Choosing N-representability conditions beyond P, Q and G: 7 electrons in 7 orbitals of the propargyl radical with its C1–C2 bond stretched to 1.40 Å

The propargyl radical (C₃H₃, SMILES C#C[CH2], with its heavy atoms numbered from the left), with its C1–C2 bond stretched from 1.22 to 1.40 Å. It lies in the yz plane. Bond lengths in Å: C1–H4 1.05. We keep 7 electrons in 7 localized ROHF/cc-pVDZ orbitals of the doublet, and freeze the other 14. Filled in the mean field: 1 = σ(C1–H4), 2 = σ(C1–C2), 3 = πy(C1–C2). Half filled: 4 = px(C1) − px(C3). Empty: 5 = πy*(C1–C2), 6 = σ*(C1–C2), 7 = σ*(C1–H4).

H = Σ h_pq E_pq + ½ Σ (pq|rs)(E_pq E_rs − δ_qr E_ps), where E_pq = a_p†a_q + b_p†b_q, and a and b annihilate up and down electrons. Our bounds are for this finite model, defined by these rounded integrals, with h_pq = h_qp, (pq|rs) = (qp|rs) = (rs|pq) and all others zero. Repulsion integrals under 12 were replaced by their mean field. All energies are in millihartree.
h11 = −3364, h22 = −3725, h33 = −2854, h44 = −2768, h55 = −2633, h66 = −2637, h77 = −2336, h12 = −77, h16 = 5, h17 = −408, h26 = −227, h27 = 68, h35 = −302, h67 = −90
(11|11) = 711, (11|22) = 372, (11|33) = 371, (11|44) = 433, (11|55) = 385, (11|66) = 407, (11|77) = 660, (22|22) = 717, (22|33) = 504, (22|44) = 445, (22|55) = 509, (22|66) = 691, (22|77) = 369, (33|33) = 446, (33|44) = 382, (33|55) = 457, (33|66) = 509, (33|77) = 355, (44|44) = 444, (44|55) = 388, (44|66) = 457, (44|77) = 410, (55|55) = 501, (55|66) = 538, (55|77) = 366, (66|66) = 717, (66|77) = 402, (77|77) = 675
(13|13) = 24, (14|14) = 45, (15|15) = 33, (16|16) = 17, (17|17) = 151, (23|23) = 70, (24|24) = 43, (25|25) = 29, (26|26) = 151, (27|27) = 13, (34|34) = 14, (35|35) = 136, (36|36) = 32, (37|37) = 13, (46|46) = 28, (47|47) = 23, (56|56) = 47, (57|57) = 19, (67|67) = 15
(11|16) = −57, (11|17) = 24, (11|26) = 84, (11|27) = 21, (11|35) = 130, (11|67) = −27, (22|12) = −12, (22|16) = 30, (22|17) = 88, (22|27) = −53, (22|67) = −31, (33|16) = 15, (33|17) = 74, (33|27) = −18, (33|67) = −15, (44|12) = 13, (44|17) = 88, (44|26) = 73, (44|35) = 69, (44|67) = −20, (55|16) = 15, (55|17) = 81, (55|26) = −15, (55|27) = −16, (55|35) = −20, (55|67) = −17, (66|16) = 25, (66|17) = 102, (66|27) = −46, (66|67) = −38, (77|16) = −48, (77|17) = −17, (77|26) = 87, (77|27) = 20, (77|35) = 120, (77|67) = −26
(12|17) = 14, (12|26) = 19, (12|35) = 18, (13|15) = 27, (13|23) = 16, (13|25) = 13, (13|36) = 12, (13|37) = 15, (13|57) = 19, (14|24) = 25, (14|46) = 17, (14|47) = 27, (15|23) = 25, (15|37) = 17, (15|56) = 18, (15|57) = 22, (16|26) = −16, (16|35) = −18, (17|26) = 33, (17|27) = −13, (17|35) = 36, (17|67) = −24, (23|56) = 52, (23|57) = 16, (24|46) = 28, (24|47) = 15, (25|36) = 29, (26|35) = 109, (26|67) = −21, (27|35) = 12, (37|57) = 15

How cheaply can we bound the energy E of the lowest doublet to within 1.5? The variational 2-RDM (two-electron reduced density matrix) lower bound, or bootstrap, is a semidefinite program. Its unknowns are the one- and two-body moments (expectation values), and it minimizes ⟨H⟩ under conditions that the true state meets. The moments that it finds, the minimizer, need not be those of any state. They can be taken real, and averaged over spin rotations and the changes of orbitals' signs that leave H unchanged. For an open shell, averaging over rotations makes the program smaller but the bound weaker. We start with the sum rules ⟨N⟩ = 7, ⟨E_pq N⟩ = 7⟨E_pq⟩ and ⟨S²⟩ = ¾, and with ⟨O†O⟩ ≥ 0 for every O that removes two electrons (the P condition), adds two (Q) or moves one (G). At each step we try further conditions, going on to larger ones, up to a limit, if none gains much. We shortlist them by their results, and from that list keep the cheapest that meets the target, or else the cheapest that gains at least half as much as the best.

For orbital 1, say, α1 = a1†a1, β1 = b1†b1, α1′ = 1 − α1, n1 = E11, m1 = 2 − n1, q1 = n1 − 1, S1 is its spin, and z1, s1 and d1 project on zero, single and double occupation. A configuration lists the number of electrons in each orbital. The upper bound comes from a truncated configuration-interaction (CI) trial state, here multireference CISD (up to two electrons moved from 2221000 or 2201200), at −13635.56. Its main configurations, with their weights rounded down, are 2221000 94.3%, 2201200 2.9%, 2111110 0.92%, 0221002 0.60%, 2021020 0.31%, 1221001 0.18%. We build several such states with the help of full CI, which is affordable here, and pick one with a small error. Full CI also guides the search, by showing how much is left to gain. Numbers are computed in floating point unless they are called proved. Proved bounds are rounded outwards. Unproved energies and gains can be off by 1 in their last digit, as we round them so that they add up. Working uses the printed numbers, an expectation value given without working uses the unrounded moments, and a 0 may be a small number rounded.

Step 1. P, Q and G give −13650.07, which leaves a gap of 14.51. We show a few of the moments, rounded, in units of 10⁻³. We mostly pick ones that differ a lot from the trial state's, or that a test below depends on.
moment | meaning | trial state | minimizer
s4 | orbital 4 singly occupied | 1000 | 991
z3 | πy(C1–C2) empty | 31 | 37
m1m2 | holes in σ(C1–H4) times holes in σ(C1–C2) | 1 | 18
m1n5 | holes in σ(C1–H4) times electrons in πy*(C1–C2) | 4 | 21
S3·S4 | spin correlation of πy(C1–C2) and orbital 4 | 0 | 17
E71² | a pair from σ(C1–H4) to σ*(C1–H4) | −156 | −185
E62E53 | electrons from σ(C1–C2) to σ*(C1–C2) and from πy(C1–C2) to πy*(C1–C2) | −165 | −187
Against the trial state, the minimizer changes the terms of H that move no electrons by +16.8. Among the others, it saves most on moving two electrons from σ(C1–C2) and πy(C1–C2) to πy*(C1–C2) and σ*(C1–C2) (−5.5), then a pair from σ(C1–H4) to σ*(C1–H4) (−4.4), then a pair from σ(C1–C2) to σ*(C1–C2) (−3.8).

To find the numbered tests, we scan thousands of simple inequalities at the minimizer, and pick a few that it breaks, favouring short ones with a large estimated gain. For contrast, we sometimes add one that it meets.

(1) An odd number of electrons in orbital 4 leaves a net spin. With Y = q4 and T = 2 S3 − S4 − 2 S6, Y + 2Tz is odd, so its square is at least 1, and averaging over rotations gives 3Y² + 4T² ≥ 3.
⟨Y²⟩ = ⟨1 − s4⟩ = 1000 − 991 = 9
⟨T²⟩ = ⟨3 s3 + ¾ s4 + 3 s6 − 4 S3·S4 − 8 S3·S6 + 4 S4·S6⟩ = 3(12) + ¾(991) + 3(8) − 4(17) − 8(4) + 4(−6) ≈ 679
⟨3Y² + 4T² − 3⟩ = 3(9) + 4(679) − 3000 = −257, which is impossible. The trial state gives 200.

(2) The spin of orbital 4 can couple to πy(C1–C2) only while that holds one electron, and S3·S4 is −¾ in a singlet and ¼ in a triplet. So S3·S4 ≤ ¼ s3.
⟨¼ s3 − S3·S4⟩ = ¼(12) − 17 = −14, which is impossible. The trial state gives 3. Mixing in 14/17 ≈ 82% of the trial state would repair it, so alone it can close at most that much of the gap.

Erdahl's T1 condition is ⟨O†O + OO†⟩ ≥ 0 for any sum O of products of three annihilators. The three-body terms cancel. T2 is like T1, but for products of a creator followed by two annihilators. T2′ extends T2 by letting each of its two squares add its own single annihilators, on any of the same orbitals, to O. Braces limit O to some orbitals. Three sets in braces give the orbitals for each of O's three factors. Doublet or quartet limits O to that spin. We can ask that a few orbitals have a positive reduced density matrix, with only the electron numbers and spins that the other orbitals can complete. Its higher moments are new unknowns, shared with any other condition on those orbitals.
A condition's cost is its number of Lagrange multipliers: one for an equation or inequality, and r(r + 1)/2 for each spin block with r rows, which makes 3724 for P, Q and G. Its least eigenvalue is that of its matrix at the current minimizer, in the moments' units, with a row for each distinct product of operators. Its gain is the rise in the bound when we add it and solve again. A density matrix has a row for each allowed state. Higher moments are chosen to make the least eigenvalue as large as possible, even where kept conditions share them.
To search for good orbitals for a type of condition, we estimate the gains of many choices, solve with up to three of the most promising, and list the best. Other candidates may just take the orbitals of a numbered test. In all we solve with 24 conditions, and list 12.
condition | cost | least eigenvalue | gain
(2) alone | 1 | – | 0.27
T2 on {3,4} | 39 | −17 | 0.24
(2) for every choice of orbitals | 42 | – | 0.61
density matrix of {3,4,6} | 105 | −1.7 | 0.55
(1) for every choice of orbitals | 210 | – | 0.24
doublet T2 on {2,3,5,6,7}†{4}{3,5} | 210 | −18 | 0.55
density matrices of {2,3,4} and {3,4,5} | 210 | −1.8 | 0.87
T2 on {1,2,3}†{4}{1,2,3} | 216 | −17 | 1.10
T1 on {1,3,4,5} | 220 | −16 | 0.81
T2′ on {2,6}†{4}{1,2,6} | 231 | −5.0 | 1.13
density matrices of {2,3,4}, {2,4,6} and {3,4,5} | 315 | −1.8 | 1.11
T2′ on {1,2,6}†{4}{1,2,6} | 396 | −7.5 | 1.69
We keep the density matrices of {2,3,4} and {3,4,5}, and the gap falls to 13.64.

Step 2. The unit is now 10⁻⁴.
moment | meaning | trial state | minimizer
d6 | σ*(C1–C2) doubly occupied | 40 | 79
z2 | σ(C1–C2) empty | 38 | 81
m1m2 | holes in σ(C1–H4) times holes in σ(C1–C2) | 6 | 167
E41E24 | electrons from σ(C1–H4) to orbital 4 and from orbital 4 to σ(C1–C2) | 0 | 148
E62E53 | electrons from σ(C1–C2) to σ*(C1–C2) and from πy(C1–C2) to πy*(C1–C2) | −1648 | −1902

(3) W = 3 S5·S6 + 2 S2·S6 vanishes unless σ*(C1–C2) has an unpaired electron. If only orbital 5 has one too, W ≥ −9/4, and if only 2 has, W ≥ −3/2. If both have, W is 5/4 in the quartet and −5/4 ± ½√7 in the doublets. So, rounding down, W ≥ −(21/8) s6.
⟨(21/8) s6 + 3 S5·S6 + 2 S2·S6⟩ = (21/8)(89) + 3(−68) + 2(−49) ≈ −68, which is impossible. The trial state gives 77.

(4) The spin of πy*(C1–C2) can couple to σ(C1–C2) only while that holds one electron. So S2·S5 ≤ ¼ s2.
⟨¼ s2 − S2·S5⟩ = ¼(94) − 38 = −14.5, which is impossible. The trial state gives 5.2.

(5) This tests the amplitude for moving an electron from σ(C1–H4) to σ(C1–C2) with the T2 operators u = b1†a1b4, v = b1†b2a4 and w = a2†a1a4, writing (u,v) for ⟨u†v + vu†⟩.
(u,u) = ⟨α1β1′β4 + α1′β1β4′⟩ = ⟨½ m1 − z1 − ⅔ S1·S4⟩ = ½(239) − 116 − ⅔(−4) ≈ 6.2
(v,v) = ⟨β1′β2α4 + β1β2′α4′⟩ = ⟨¼ m1 + ¼ m2 − ¼ m1m2 + ¼ m1q4 − ¼ m2q4 − ⅓ S1·S2 + ⅓ S1·S4 − ⅓ S2·S4⟩ = ¼(239) + ¼(256) − ¼(167) + ¼(8) − ¼(16) − ⅓(−3) + ⅓(−4) − ⅓(−18) ≈ 86
(w,w) = ⟨α1α2′α4 + α1′α2α4′⟩ = ⟨¼ m1 + ¼ m2 − ¼ m1m2 − ¼ m1q4 + ¼ m2q4 − ⅓ S1·S2 + ⅓ S1·S4 − ⅓ S2·S4⟩ = ¼(239) + ¼(256) − ¼(167) − ¼(8) + ¼(16) − ⅓(−3) + ⅓(−4) − ⅓(−18) ≈ 90
(u,v) = ⟨−a4†b2†b4a1⟩ = ⟨−⅙ E21 − ⅙ E21q4 − ⅓ E41E24⟩ = −⅙(−4) − ⅙(−10) − ⅓(148) = −47
(u,w) = ⟨a2†b4†b1a4⟩ = ⟨⅙ E21 + ⅙ E21q4 + ⅓ E41E24⟩ = ⅙(−4) + ⅙(−10) + ⅓(148) = 47
(v,w) = ⟨a2†b2†b1a1⟩ = ⟨½ E21²⟩ = ½(52) = 26
For O = 2u + v − w, (O,O) = 4(6.2) + 86 + 90 + 4(−47) − 4(47) − 2(26) ≈ −227, which is impossible. The trial state gives 258.

We solve with 13 conditions, and list 9.
condition | cost | least eigenvalue | gain
density matrix of {2,5} | 15 | −7.3 | 0.05
T2 on {1,2} | 39 | −4.1 | 0.00
T1 on {4}{1,2,6,7}{1,2,6,7} | 157 | −80 | 2.93
(5) for every choice of orbitals | 210 | – | 0.33
(3) for every choice of orbitals | 210 | – | 0.17
density matrices of {1,2,4}, {1,5,7} and {2,5,6} | 315 | −5.1 | 1.47
T2 on {1,2,6,7}†{4}{1,2,7} | 378 | −78 | 1.80
T2′ on {1,2,6}†{4}{1,2,6} | 396 | −73 | 1.48
doublet T2 on {1,2,6,7}†{4}{1,2,6,7} | 528 | −102 | 2.95
We keep T1 on {4}{1,2,6,7}{1,2,6,7}, and the gap falls to 10.71.

Step 3.
moment | meaning | trial state | minimizer
d6 | σ*(C1–C2) doubly occupied | 40 | 84
s4 | orbital 4 singly occupied | 10000 | 9914
m1n5 | holes in σ(C1–H4) times electrons in πy*(C1–C2) | 38 | 226
E64² | a pair from orbital 4 to σ*(C1–C2) | 0 | −62
E62E53 | electrons from σ(C1–C2) to σ*(C1–C2) and from πy(C1–C2) to πy*(C1–C2) | −1648 | −1845

(6) An orbital that is empty or doubly occupied acts as a spin ½ (Anderson's pseudospin), which adding a pair flips. W = ¼[(n4 − 1)(n6 − 1) − (E46² + E64²)] is a product of the pseudospins of orbital 4 and σ*(C1–C2). It is ¼ or −¾ if neither is singly occupied, and otherwise 0. So W ≤ ¼(1 − s4).
⟨¼(1 − s4) − W⟩ = ⟨¼ + ¼ q4 − ¼ s4 − ¼ q4n6 + ½ E64²⟩ = 2500 + ¼(46) − ¼(9914) − ¼(76) + ½(−62) = −17, which is impossible. The trial state gives 0.

(7) The spin of σ*(C1–C2) can't pair fully with σ(C1–C2), orbital 4 and πy*(C1–C2) at once. They have spin j ≤ 3/2, and its product with a spin ½ is at least −(j + 1)/2. So S6·(S2 + S4 + S5) ≥ −(5/4) s6.
⟨(5/4) s6 + S2·S6 + S4·S6 + S5·S6⟩ = (5/4)(80) + (−47) + (−31) + (−60) = −38, which is impossible. The trial state gives 48. So alone it can close at most 38/86 ≈ 44% of the gap.

We solve with 35 conditions, and list 12. From a long list like this one we also drop some at random, but never the best of all.
condition | cost | least eigenvalue | gain
(7) alone | 1 | – | 0.10
(6) alone | 1 | – | 0.04
density matrix of {4,6} | 15 | −8.3 | 0.04
T2 on {1,4} | 39 | −7.2 | 0.04
density matrices of {1,5,7}, {2,3,6} and {2,5,6} | 315 | −2.3 | 1.01
density matrices of {1,4,7}, {1,5,7}, {2,3,6} and {2,5,6} | 420 | −2.3 | 1.05
doublet T2 on {1,2,6,7}†{4}{1,2,6,7} | 528 | −52 | 0.99
T2′ on {2,3,6} | 606 | −27 | 0.37
T1 on {1,2,3,6,7} | 875 | −34 | 1.91
T1 on {1,2,3,5,6,7} | 2695 | −49 | 5.35
quartet T2 on {1,2,3,5,6}†{1,3,5,6,7}{2,3,5,6,7} | 2850 | −34 | 2.13
T1 on {1,2,4}{4,5,6,7}{1,2,3,5,6,7} | 3951 | −43 | 3.24
We keep T1 on {1,2,3,5,6,7}, and the gap falls to 5.36.

Step 4.
moment | meaning | trial state | minimizer
s4 | orbital 4 singly occupied | 10000 | 9956
m2n6 | holes in σ(C1–C2) times electrons in σ*(C1–C2) | 250 | 309
S3·S4 | spin correlation of πy(C1–C2) and orbital 4 | 0 | 28
E64² | a pair from orbital 4 to σ*(C1–C2) | 0 | −26
E52E63 | electrons from σ(C1–C2) to πy*(C1–C2) and from πy(C1–C2) to σ*(C1–C2) | −2 | −173
Against the trial state, the minimizer changes the terms of H that move no electrons by +9.8. Among the others, it saves most on moving two electrons from σ(C1–C2) and πy(C1–C2) to πy*(C1–C2) and σ*(C1–C2) (−3.2), then an electron from σ*(C1–C2) to σ*(C1–H4) (−1.5), then an electron from σ(C1–C2) to σ*(C1–C2) (−1.3).

(8) This tests the amplitude for moving a pair from πy*(C1–C2) to σ*(C1–C2) with the T1 operators u = a2a6b6, v = a2a4b4, w = a4b4a6 and x = a2a5b5.
(u,u) = ⟨α2α6β6 + α2′α6′β6′⟩ = ⟨½ m2 + d6 − ½ m2n6⟩ = 15
(v,v) = ⟨α2α4β4 + α2′α4′β4′⟩ = ⟨½ + ½ q4 − ½ s4 − ½ m2q4⟩ = 19
(w,w) = ⟨α4β4α6 + α4′β4′α6′⟩ = ⟨½ − ½ q4 − ½ s4 + ½ q4n6⟩ = 23
(x,x) = ⟨α2α5β5 + α2′α5′β5′⟩ = ⟨½ m2 + d5 − ½ m2n5⟩ = 349
(u,v) = ⟨a6†b6†b4a4⟩ = ⟨½ E64²⟩ = −13
(u,w) = ⟨−a2†b6†b4a4⟩ = ⟨−½ E24E64⟩ = 15
(u,x) = ⟨a6†b6†b5a5⟩ = ⟨½ E65²⟩ = 56
(v,w) = ⟨−a6†a2 + a6†a2α4 + a6†a2β4⟩ = ⟨½ E62q4⟩ = −4
(v,x) = ⟨a5†b5†b4a4⟩ = ⟨½ E54²⟩ = 4
(w,x) = 0
For O = 12u + 6v − 5w − 2x, (O,O) = 144(15) + 36(19) + 25(23) + 4(349) + 144(−13) − 120(15) − 48(56) − 60(−4) − 24(4) + 20(0) = −1401, which is impossible. The trial state gives 1081. So alone it can close at most 1401/2482 ≈ 56% of the gap.

We solve with 16 conditions, and list 11.
condition | cost | least eigenvalue | gain
(8) alone | 1 | – | 0.03
T2′ on {1,2,4,6}†{4}{2,4,6,7} | 819 | −20 | 0.14
density matrix of {1,2,6,7} | 943 | −0.16 | 0.50
T1 on {4,6}{2,3,6}{1,4,5,6,7} | 1099 | −13 | 0.23
T2 on {2,4,6,7} | 2380 | −32 | 0.12
T1 on {1,2,4}{4,5,6,7}{1,2,3,5,6,7} | 3951 | −20 | 0.57
all of T1 | 6958 | −27 | 0.64
T2 on {1,2,4,6,7}†{1,4,6,7}{1,2,4,6,7} | 8535 | −43 | 0.66
T2′ on {1,2,4,6,7} | 10455 | −57 | 0.95
quartet T2 | 10878 | −19 | 1.06
T2 on {1,2,3,4,6,7} | 27531 | −45 | 1.08
We keep T1 on {1,2,4}{4,5,6,7}{1,2,3,5,6,7}, and the gap falls to 4.79.

Step 5.
moment | meaning | trial state | minimizer
m3 | holes in πy(C1–C2) | 733 | 819
m1m3 | holes in σ(C1–H4) times holes in πy(C1–C2) | 29 | 104
m1n5 | holes in σ(C1–H4) times electrons in πy*(C1–C2) | 38 | 120
E76 | an electron from σ*(C1–C2) to σ*(C1–H4) | 58 | 90
E52E63 | electrons from σ(C1–C2) to πy*(C1–C2) and from πy(C1–C2) to σ*(C1–C2) | −2 | −112

condition | cost | least eigenvalue | gain
density matrices of {1,2,4,7} and {1,2,6,7} | 1886 | −0.22 | 0.88
all of T1 | 6958 | −4.4 | 0.07
doublet T2 on {1,2,3,5,6,7}†{3,5,6,7}{1,2,3,5,6,7} | 18528 | −12 | 0.43
T2 on {1,2,3,4,6,7} | 27531 | −17 | 0.67
The last addition has cut the gain of all of T1 from 0.64 to 0.07. We keep the density matrices of {1,2,4,7} and {1,2,6,7}, and the gap falls to 3.91.

Step 6.
moment | meaning | trial state | minimizer
s4 | orbital 4 singly occupied | 10000 | 9973
m1m3 | holes in σ(C1–H4) times holes in πy(C1–C2) | 29 | 97
m3n7 | holes in πy(C1–C2) times electrons in σ*(C1–H4) | 35 | 106
E71² | a pair from σ(C1–H4) to σ*(C1–H4) | −1560 | −1634
E62E53 | electrons from σ(C1–C2) to σ*(C1–C2) and from πy(C1–C2) to πy*(C1–C2) | −1648 | −1750

(9) While σ(C1–C2) holds one electron, the other orbitals have spin 0 or 1, to make ½ in all. Then S2·S = ½(S² + S2² − (S − S2)²) is ¾ or −¼. So S2·S ≥ −¼ s2.
⟨S2·S⟩ = ⟨¾ s2 + S1·S2 + S2·S3 + S2·S4 + S2·S5 + S2·S6 + S2·S7⟩ = ¾(119) + (−8) + (−61) + (−16) + 31 + (−49) + (−6) = −19.75
⟨¼ s2 + S2·S⟩ = ¼(119) + (−19.75) = 10, so it holds. The trial state gives 35.

We solve with 6 conditions, and list 5.
condition | cost | least eigenvalue | gain
(9) for every choice of orbitals | 7 | – | 0.00
T2′ on {1,2,3,6,7}†{4,7}{1,2,3,4,6} | 6813 | −14 | 0.33
T2 on {1,2,3,4,6,7} | 27531 | −14 | 0.35
doublet T2 | 58996 | −15 | 1.44
all of T2 | 69874 | −15 | 1.54
We keep doublet T2, and the gap falls to 2.47.

We stop here, as the conditions have grown too costly.

These six additions cost 67895, and fall short of the target. Leaving out each addition in turn would lose 0.00, 0.00, 0.03, 0.00, 0.27 and 1.44. For comparison, P, Q and G would leave 4.72 with all of T1 at a cost of 6958, or 1.08 with all of T2′ at a cost of 74781.

For the member of the multiplet with Sz = S, which S₊ annihilates, instead of the average over rotations, P, Q and G alone would cost 10675 and leave an energy gap of 8.25.

For the conditions that we kept, the Lagrange multipliers write H as a constant plus terms with nonnegative expectation values (a sum-of-squares certificate, too long to print). Rounding them and the trial state, checking in exact arithmetic and rounding the result outwards proves −13638.03 ≤ E ≤ −13635.55.
Evaluating the certificate in the trial state shows where the remaining gap is, rounded so as to add up: 0.10 in P, 0.10 in Q, 0.77 in G, 0.11 in T1 on {1,2,3,5,6,7}, 0.24 in the density matrices of {1,2,4,7} and {1,2,6,7} and 1.15 in doublet T2. The other conditions have under 0.01 each. Full CI gives −13636.22, so 0.66 of the gap is the trial state's own error.